Four electrons in a tilted box with a barrier, in one dimension

Four electrons (ħ = m = 1) move in the continuum between hard walls at x = ±5, in the potential v(x) = 0.5x + 2χ[−0.25, 0.25], where χ is 1 on its interval and 0 elsewhere. They have the softened Coulomb repulsion w(r) = 0.5/√(r² + 1). E is the lowest singlet, and E′ the lowest triplet.

Bounds, including those on w, one-electron levels and Onsager's cost, are rounded outwards (lower ones down, upper ones up). Gaps and the percentage recovered come from the printed numbers.

The lowest one-electron levels are:
orbital | free wavenumber | energy to first order in v | certified at least
1 | (1/10)π | 0.049 + 0.200 | −1.331
2 | (1/5)π | 0.197 + 0.002 | −0.436
3 | (3/10)π | 0.444 + 0.196 | 0.451
4 | (2/5)π | 0.790 + 0.006 | 1.024
5 | (1/2)π | 1.234 + 0.190 | 1.628
Dropping w gives E ≥ −2 × 1.331 − 2 × 0.436 = −3.534, and w ≥ w(10) ≥ 0.049 for each of six pairs raises that to −3.240.

Onsager: w is positive definite, so the four electrons with countercharges 0.9, 1.1, 1 and 0.8 at −4.25, −3.5, −2.25 and −1.25 have energy ≥ 0, self-terms included. In place of their repulsion, v gains 0.9w(|x + 4.25|) + 1.1w(|x + 3.5|) + w(|x + 2.25|) + 0.8w(|x + 1.25|), at a cost of ½(4 + 0.9² + 1.1² + 1² + 0.8²)w(0) + 0.99w(0.75) + 0.8w(1) + 1.1w(1.25) + 0.9w(2) + 0.88w(2.25) + 0.72w(3) ≤ 3.432. The new levels give E ≥ −2 × 0.007 + 2 × 0.779 − 3.432 = −1.888, recovering 89% of w's effect (about 1.84).

A preliminary trial state gives E ≤ −1.69. Bazley's inequality w ≥ P[P(w + c)⁻¹P]⁻¹P − c holds for any projection P and shift c > 0. If P keeps the orbital products with energy under the cutoff −1.69 + 6c, all others stay at or above −1.69, and a finite matrix gives the bound. Projected singly, the pairs in the orbitals (1,1,2,2), even or odd under exchange, would trade means for harmonic means:
pair | number | ⟨w⟩ | 1/⟨1/(w + 0.02)⟩ − 0.02
(1,1) even | 1 | 0.398 | 0.374
(1,2) odd | 3 | 0.309 − 0.047 ≈ 0.262 | 0.241
(1,2) even | 1 | 0.309 + 0.047 ≈ 0.356 | 0.314
(2,2) even | 1 | 0.336 | 0.288
First order is about −3.534 + 0.398 + 3 × 0.262 + 0.356 + 0.336 ≈ −1.658. The cutoff −1.57 keeps five singlets and gives −1.733. The best trial state's main configurations in the first eight orbitals have these uncertified weights.
orbitals | energy | in that matrix's lowest state | in the best trial state
(1,1,2,2) | −2 × 1.331 − 2 × 0.436 = −3.534 | 0.9728 | 0.9647
(1,1,2,3) | −2 × 1.331 − 0.436 + 0.451 = −2.647 | 0.0230 | 0.0274
(1,2,2,3) | −1.331 − 2 × 0.436 + 0.451 = −1.752 | 0.0035 | 0.0043
(1,1,2,5) | −2 × 1.331 − 0.436 + 1.628 = −1.470 | left out | 0.0012
(1,1,2,4) | −2 × 1.331 − 0.436 + 1.024 = −2.074 | 0.0002 | 0.0008
(1,1,3,3) | −2 × 1.331 + 2 × 0.451 = −1.760 | 0.0005 | 0.0004
(1,2,2,5) | −1.331 − 2 × 0.436 + 1.628 = −0.575 | left out | 0.0003
all others | – | under 0.0005 | 0.0009

Rayleigh–Ritz gives upper bounds, and gaps are relative to w's effect, 1.84.
c | cutoff | states | lower | upper | gap | time
0.02 | −1.57 | 5 | −1.733 | −1.688 | 2.4% | 50 ms
0.2 | −0.49 | 13 | −1.707 | −1.693 | 0.76% | 60 ms
0.5 | 1.31 | 45 | −1.6977 | −1.6944 | 0.18% | 80 ms
1 | 4.31 | 170 | −1.69534 | −1.69477 | 0.031% | 0.15 s
2 | 10.31 | 876 | −1.694917 | −1.694845 | 0.0039% | 0.99 s
So −1.694917 ≤ E ≤ −1.694845. The trial state has ⟨Σw⟩ ≈ 1.80 and largest natural occupations 2.000, 1.997, 0.003, under 0.001.

The same method encloses the other states.
state | bound without w | main orbitals and weight | lower | upper | minus E
lowest triplet | −2.647 | (1,1,2,3), 86% | −0.96990 | −0.96977 | [0.724945, 0.725147]
lowest quintet | −0.292 | (1,2,3,4), 97% | 0.922715 | 0.922796 | [2.617560, 2.617713]
The ratio of the quintet's excitation energy to the triplet's lies in [3.6096, 3.6110].

Other repulsions give:
w | E | E′ − E
0.05/√(r² + 1) | [−3.34459, −3.34457] | [0.87280, 0.87288]
0.125/√(r² + 1) | [−3.06516, −3.06513] | [0.85116, 0.85128]
0.25/√(r² + 1) | [−2.60345, −2.60336] | [0.81364, 0.81387]
0.75/√(r² + 1) | [−0.80695, −0.80671] | [0.59496, 0.59599]